Sobolev's inequality for an ellipsoidal well

A particle in three dimensions has H = −∇² − λv (ħ²/2m = 1), with v = s e^(−s) and s² = x² + 2y² − yz + 9z². Enclose the coupling λ* above which it binds.

Bounds are rounded outwards (lower ones down, upper ones up). Their gap and ratio come from the rounded numbers as printed.

Sobolev's inequality ∫|∇ψ|² ≥ 3(π/2)^(4/3)‖ψ‖₆² and Hölder's exclude binding while λ(∫v^(3/2))^(2/3) ≤ 3(π/2)^(4/3). The form s² has the matrix [[1, 0, 0], [0, 2, −1/2], [0, −1/2, 9]], with determinant 71/4 and trace 12. As ∫s²v^(3/2) ds = 35√6·√π/81, ∫v^(3/2) = 4π·(35√6·√π/81)/√(71/4) = 280√426·π^(3/2)/5751, and λ* ≥ 3(155277π/2508800)^(1/3) > 1.73.

For a trial function f(s), cut off far out, |∇s|² averages to a third of the trace. Here f = (1 − e^(−s/2))/s has ∫s²f′² ds = 1/4 and ∫s²vf² ds = 13/36, so λ* ≤ 4·(1/4)/(13/36) = 36/13 < 2.77.

So 1.73 ≤ λ* ≤ 2.77, a gap of 38% of the upper bound. The bounds' ratio is 1.60, of which a factor 1.53 is the arithmetic over the geometric mean of the matrix's eigenvalues.